Squares of differential operators for a quartic dispersion

(a) On the line, with p = −i d/dx, let H = p⁴ + 2px²p − 4p² + (1/2)x⁴ + x². Enclose E₀, the infimum of ⟨H⟩.
(b) As in (a), with H = p⁴ + 2px²p − 4p² + x⁴ + x².
(c) As in (a), with H = p⁴ + 2px²p − 4p² + 4x⁴ + x².

Bounds are rounded outwards (lower ones down, upper ones up). Gaps and percentages come from the rounded numbers as printed.

(a) H is real, so take ψ real. Products are reduced by parts: ∫fψψ′ = −½∫f′ψ², ∫fψ′ψ″ = −½∫f′ψ′² and ∫fψψ″ = ∫(½f″ψ² − fψ′²).

The squares
  ‖ψ″ − (11/16)x²ψ + (17/8)ψ‖² = ⟨p⁴ + (11/8)px²p − (17/4)p² + (121/256)x⁴ − (187/64)x² + 201/64⟩
  (7/256)‖x²ψ − (10/7)ψ‖² = ⟨(7/256)x⁴ − (5/64)x² + 25/448⟩
  (5/8)‖xψ′‖² = ⟨(5/8)px²p⟩
  (1/4)‖ψ′ + 4xψ‖² = ⟨(1/4)p² + 4x² − 1⟩
add up to ⟨H + 123/56⟩, so E₀ ≥ −123/56 > −2.197.

Mixing xψ′ into the squares does better:
  ‖ψ″ + (11/16)x²ψ + (29/16)xψ′ + (25/16)ψ‖² = ⟨p⁴ + (489/256)px²p − (79/16)p² + (121/256)x⁴ − (407/256)x² + 63/64⟩
  (7/256)‖x²ψ + (1/7)xψ′ − (3/7)ψ‖² = ⟨(1/1792)px²p + (7/256)x⁴ − (9/256)x² + 3/448⟩
  (5/56)‖xψ′ + (1/2)ψ‖² = ⟨(5/56)px²p − 5/224⟩
  (15/16)‖ψ′ + (5/3)xψ‖² = ⟨(15/16)p² + (125/48)x² − 25/16⟩
  (1/48)‖xψ‖² = ⟨(1/48)x²⟩
These add up to ⟨H − 19/32⟩, so E₀ ≥ 19/32 > 0.593.

The state e^(−3x²/4) has ⟨p⁴⟩ = 27/16, ⟨px²p⟩ = 3/4, ⟨p²⟩ = 3/4, ⟨x⁴⟩ = 1/3 and ⟨x²⟩ = 1/3, so E₀ ≤ 27/16 + 3/2 − 3 + 1/6 + 1/3 = 11/16 < 0.688.

So 0.593 ≤ E₀ ≤ 0.688, a gap of 2.6% of the height above the least value of H's Weyl symbol (3.66). Numerically (uncertified) E₀ ≈ 0.6632. On the same scale the lower bounds −2.197 and 0.593 miss it by 78% and 1.9%, and the upper by 0.68%.

(b) The squares
  ‖ψ″ − x²ψ + (11/5)ψ‖² = ⟨p⁴ + 2px²p − (22/5)p² + x⁴ − (22/5)x² + 71/25⟩
  (2/5)‖ψ′ + (7/2)xψ‖² = ⟨(2/5)p² + (49/10)x² − 7/5⟩
  (1/2)‖xψ‖² = ⟨(1/2)x²⟩
add up to ⟨H + 36/25⟩, so E₀ ≥ −36/25 = −1.44.

Mixing xψ′ into the squares does better:
  ‖ψ″ + x²ψ + 2xψ′ + (3/2)ψ‖² = ⟨p⁴ + 2px²p − 5p² + x⁴ − 3x² + 5/4⟩
  ‖ψ′ + 2xψ‖² = ⟨p² + 4x² − 2⟩
These add up to ⟨H − 3/4⟩, so E₀ ≥ 3/4 = 0.75.

The state e^(−3x²/4) has ⟨p⁴⟩ = 27/16, ⟨px²p⟩ = 3/4, ⟨p²⟩ = 3/4, ⟨x⁴⟩ = 1/3 and ⟨x²⟩ = 1/3, so E₀ ≤ 27/16 + 3/2 − 3 + 1/3 + 1/3 = 41/48 < 0.855.

So 0.750 ≤ E₀ ≤ 0.855, a gap of 2.8% of the height above the least value of H's Weyl symbol (3.79). Numerically (uncertified) E₀ ≈ 0.7897. On the same scale the lower bounds −1.440 and 0.750 miss it by 59% and 1.0%, and the upper by 1.7%.

(c) The squares
  ‖ψ″ − x²ψ + (13/6)ψ‖² = ⟨p⁴ + 2px²p − (13/3)p² + x⁴ − (13/3)x² + 97/36⟩
  3‖x²ψ − (1/9)ψ‖² = ⟨3x⁴ − (2/3)x² + 1/27⟩
  (1/3)‖ψ′ + 4xψ‖² = ⟨(1/3)p² + (16/3)x² − 4/3⟩
  (2/3)‖xψ‖² = ⟨(2/3)x²⟩
add up to ⟨H + 151/108⟩, so E₀ ≥ −151/108 > −1.399.

Mixing xψ′ into the squares does better:
  ‖ψ″ + 2x²ψ + (12/5)xψ′ + (9/5)ψ‖² = ⟨p⁴ + (44/25)px²p − 6p² + 4x⁴ − (36/5)x² + 73/25⟩
  (6/25)‖xψ′ + (1/3)ψ‖² = ⟨(6/25)px²p − 4/75⟩
  2‖ψ′ + 2xψ‖² = ⟨2p² + 8x² − 4⟩
  (1/5)‖xψ‖² = ⟨(1/5)x²⟩
These add up to ⟨H − 17/15⟩, so E₀ ≥ 17/15 > 1.133.

The state e^(−x²) has ⟨p⁴⟩ = 3, ⟨px²p⟩ = 3/4, ⟨p²⟩ = 1, ⟨x⁴⟩ = 3/16 and ⟨x²⟩ = 1/4, so E₀ ≤ 3 + 3/2 − 4 + 3/4 + 1/4 = 3/2 = 1.5.

The state (1 − x²/4)e^(−3x²/4) has ⟨p⁴⟩ = 2115/656, ⟨px²p⟩ = 131/164, ⟨p²⟩ = 175/164, ⟨x⁴⟩ = 59/369 and ⟨x²⟩ = 29/123, so E₀ ≤ 2115/656 + 131/82 − 175/41 + 236/369 + 29/123 = 8435/5904 < 1.429.

So 1.133 ≤ E₀ ≤ 1.429, a gap of 6.7% of the height above the least value of H's Weyl symbol (4.39). Numerically (uncertified) E₀ ≈ 1.3913. On the same scale the lower bounds −1.399 and 1.133 miss it by 64% and 5.9%, and the upper bounds 1.500 and 1.429 by 2.5% and 0.86%.